A correlation in the three-state Potts antiferromagnet on the square–octagon lattice

The infinite square–octagon lattice has sites A, B, C and D in each cell (x,y). The bonds are A–B, A–C, A–D(0,−1), B–C(−1,0), B–D, C–D and their translates, where a bare letter means cell 0. Each site has one of the colours a, b, c, and δᵢⱼ is 1 for equal colours and 0 otherwise. The Boltzmann weight has a factor (1/8)^δᵢⱼ for each bond. Bound ⟨δᵢⱼ⟩ on sites A and B, averaged over the lattice's symmetries, in any periodic Gibbs state.

Bounds are rounded outwards (lower ones down, upper ones up), and the gaps between them come from the printed numbers.

Averaging over lattice symmetries and permuting the colours keeps a state Gibbs. In a Gibbs state any finite set of free sites has Boltzmann probabilities given its boundary (the Dobrushin–Lanford–Ruelle equations), but the boundary's distribution is unknown. So any quantity's average lies between its least and greatest conditional mean, and terms that average to zero by symmetry may be added to it first. The tables give these conditional means, with one boundary state for each distinct row of means, and in each ⟨X⟩ is the wanted average.

Let site 0 = A be free, with the boundary 1 = B, 2 = C, 3 = D(0,−1). Take X = (δ₀₁ + δ₀₂)/2.
boundary | odds a:b:c | X
aaa | 1:512:512 | 1/1025
aab | 1:8:64 | 1/73
aba | 1:8:64 | 9/146
abc | 1:1:1 | 1/3
X is least at aaa, so ⟨X⟩ ≥ 1/1025. X is greatest at abc, so ⟨X⟩ ≤ 1/3.

Let sites 0 = A and 1 = B be free, with the boundary 2 = C, 3 = D(0,−1), 4 = C(−1,0), 5 = D. Take X = δ₀₁ and Y = (δ₀₂ + δ₁₅)/2. By symmetry ⟨X⟩ = ⟨Y⟩.
boundary | X | Y | X − (1/2)(X − Y) | X + (3/4)(X − Y)
aaaa | 0.108 | 0.014 | 0.061 | 0.179
aaab | 0.092 | 0.052 | 0.072 | 0.122
aaba | 0.0919 | 0.0874 | 0.090 | 0.095
aabb | 176/4315 | 73/12945 | 601/25890 | 0.067
aabc | 17/1171 | 38/1171 | 0.0235 | 0.001
abab | 33/169 | 73/338 | 0.206 | 243/1352
abac | 17/681 | 97/1362 | 0.048 | −0.010
abbc | 17/681 | 8/227 | 0.030 | 0.017
abca | 17/681 | 73/681 | 0.066 | −0.037
X − (1/2)(X − Y) is least at aabb, so ⟨X⟩ ≥ 601/25890. X + (3/4)(X − Y) is greatest at abab, so ⟨X⟩ ≤ 243/1352.

Let sites 0 = A, 1 = B and 2 = C be free, with the boundary 3 = D(0,−1), 4 = C(−1,0), 5 = D, 6 = B(1,0). Take X = (δ₀₁ + δ₀₂)/2, Y = (δ₀₄ + δ₀₆)/2, V = (δ₁₃ + δ₂₃)/2 and W = (δ₁₅ + δ₂₅)/2. By symmetry ⟨Y⟩ = ⟨V⟩ and ⟨X⟩ = ⟨W⟩.
boundary | X | Y | V | W | X − (1/40)(Y − V) − (1/65)(X − W) | X − (2/15)(Y − V) + (3/8)(X − W)
aaaa | 0.09205 | 0.16145 | 0.01164 | 0.01164 | 0.087 | 0.10223
aaab | 0.088 | 0.394 | 0.078 | 0.078 | 0.080 | 0.050
aaba | 0.0417 | 0.1014 | 0.1195 | 0.0514 | 0.042 | 0.040
aabb | 0.042 | 183/430 | 0.336 | 0.035 | 0.040 | 0.033
aabc | 83/1460 | 27/200 | 0.510 | 0.070 | 0.066 | 0.102
abab | 0.0417 | 0.8110 | 0.1195 | 0.1195 | 0.0256 | −0.080
abac | 0.148 | 192/457 | 0.188 | 0.188 | 0.143 | 0.102
abbb | 0.030 | 0.732 | 0.578 | 0.004 | 0.026 | 0.019
abbc | 0.0299 | 0.4927 | 0.7487 | 0.0292 | 0.036 | 0.064
abcb | 17/1073 | 0.497 | 0.873 | 0.063 | 0.026 | 0.048
X − (1/40)(Y − V) − (1/65)(X − W) is least at abab, so ⟨X⟩ ≥ 0.0256. X − (2/15)(Y − V) + (3/8)(X − W) is greatest at aaaa, so ⟨X⟩ ≤ 0.1023.

Using every such identity gives a linear program for the boundary states' probabilities. Each row below adds one set of free sites, which replaces any that it contains. Gaps are relative to |⟨δᵢⱼ⟩ − 1/3|, the distance from random states, which is 0.287 at the last row's midpoint.
region added | unknowns | ⟨δᵢⱼ⟩ ≥ | ⟨δᵢⱼ⟩ ≤ | gap | time
each single site | 4 | 0.0009 | 0.334 | 116% | 0.01 s
A, B | 10 | 0.024 | 0.180 | 54% | <0.01 s
D(0,−1), A | 18 | 0.024 | 0.180 | 54% | 0.01 s
A, B, C | 18 | 0.025 | 0.071 | 16% | 0.02 s
B(0,−1), D(0,−1), A | 51 | 0.026 | 0.066 | 14% | 0.05 s
A, B, C, D | 47 | 0.026 | 0.066 | 14% | 0.04 s
A, B, C, D, A(0,1) | 25 | 0.032 | 0.062 | 10% | 0.06 s
A, B, C, D, A(0,1), B(0,1) | 122 | 0.038 | 0.055 | 5.9% | 2 s
A, B, C, D, A(0,1), B(0,1), C(0,1) | 70 | 0.038 | 0.055 | 5.9% | 2 s

In row 7, the range is [0.026, 0.067] from one region and its own symmetries alone, the same with identities between single sites and [0.032, 0.062] with those between pairs. With the weight (1/8)^(δᵢⱼ) changed to w^(δᵢⱼ), row 7 gives [0.014, 0.037] at w = 1/15, [0.062, 0.093] at w = 1/5 and [0.122, 0.142] at w = 1/3.